Two equal rooms joined by two doors

The hard box 0 < x < 26, 0 < y < 12 has a thin hard wall at x = 13, open for 0 < y < 3 and 8 < y < 10. Bound the lowest levels of the continuum −∇².

Bounds, including those on the lowest level's shift, are rounded outwards (lower ones down, upper ones up). Gaps and the shift come from the printed numbers.

Without the wall, the first levels are 205π²/24336 = 0.08314 and 313π²/24336 = 0.126939. With the doors shut, the first is 313π²/24336 = 0.126939. At energy E, the mode sin qy with q = mπ/12 has κ = √(q² − E), and with unit value at the wall and zero at both ends, its slope drops there by D = 2κ coth 13κ.

Weinstein's method lowers the levels by relaxing ψ = 0 on the wall to the single condition ∫gψ dy = 0. Take g = 8 on (3, 3.25), 5 on (3.25, 7.75), 12 on (7.75, 8), 9 on (10, 10.25) and 2 on (10.25, 12), so that G = ∫g sin qy dy = [8 cos(3q) − 3 cos(13q/4) + 7 cos(31q/4) − 12 cos(8q) + 9 cos(10q) − 7 cos(41q/4) − 2 cos(12q)]/q. At E = 0.124:

m | κ | D | G | G²/D ≤
1 | 0.235502i | −5.870 | 26.993 | −124.1
2 | 0.3875 | 0.7751 | 0.705 | 0.7
3 | 0.7020 | 1.404 | −6.279 | 28.1
4 | 0.9862 | 1.972 | −5.350 | 14.6
5 | 1.2607 | 2.521 | 1.212 | 0.6
6 | 1.531 | 3.062 | −7.139 | 16.7
7 | 1.7984 | 3.597 | 6.094 | 10.4
8 | 2.0646 | 4.129 | 2.340 | 1.4
9 | 2.3297 | 4.659 | −1.272 | 0.4
10 | 2.594 | 5.188 | 4.642 | 4.2

The later terms add at most 16.0, for a total of at most −31. A negative total means that the constraint removes the one level below E, so λ₁ ≥ 0.124. From above, let ψ solve −∇²ψ = Eψ in each room. Across the doors it is piecewise linear, with 0 at the ends and 5 at 1.5, 5 at 2.5, 6 at 8.5, 6 at 9 and 5 at 9.5. Its transform is F = [10/3 sin(3q/2) + 10 sin(5q/2) − 10 sin(3q) − 12 sin(8q) + 12 sin(17q/2) + 2 sin(9q) + 8 sin(19q/2) − 10 sin(10q)]/q². At E = 0.126:

m | κ | D | F | F²D ≤
1 | 0.23971i | −18.90 | 10.277 | −1996
2 | 0.3849 | 0.7699 | −0.911 | 1
3 | 0.7006 | 1.401 | 14.014 | 276
4 | 0.9852 | 1.970 | 7.843 | 122
5 | 1.260 | 2.520 | −0.069 | 1
6 | 1.530 | 3.060 | 8.684 | 231
7 | 1.798 | 3.596 | −4.389 | 70
8 | 2.064 | 4.128 | −2.369 | 24
9 | 2.3293 | 4.659 | 1.309 | 8
10 | 2.594 | 5.188 | −5.252 | 144

The later terms add at most 153, for a total of at most −966. This has the sign of ∫|∇ψ|² − Eψ², so λ₁ ≤ 0.126. With several functions of each kind the sums become matrices, whose negative eigenvalues count the levels. The first row below starts afresh, with a constant g on each piece of wall and a single hat function in each door, and later rows subdivide these, most finely near the wall's tips. Levels that the first row already fixes to within 0.05% are left out.

functions g, ψ | λ₁ | λ₃ | λ₅ | λ₁'s gap/shift | time
2, 2 | 0.1240 to 0.1256 | 0.2875 to 0.2962 | 0.303 to 0.329 | 78% | 0.2 s
10, 8 | 0.12478 to 0.12501 | 0.2928 to 0.2939 | 0.3262 to 0.3272 | 11% | 0.2 s
19, 16 | 0.124861 to 0.124920 | 0.2931 to 0.2935 | 0.3267 to 0.3270 | 2.9% | 0.2 s
38, 34 | 0.1248865 to 0.1248918 | 0.2932 to 0.2934 | 0.3268 to 0.3269 | 0.26% | 0.5 s

The shift of λ₁ from the shut room is 0.002047 to 0.002053, and the table divides by the first. This shift is also the splitting from the lowest odd state, since that ignores the doors.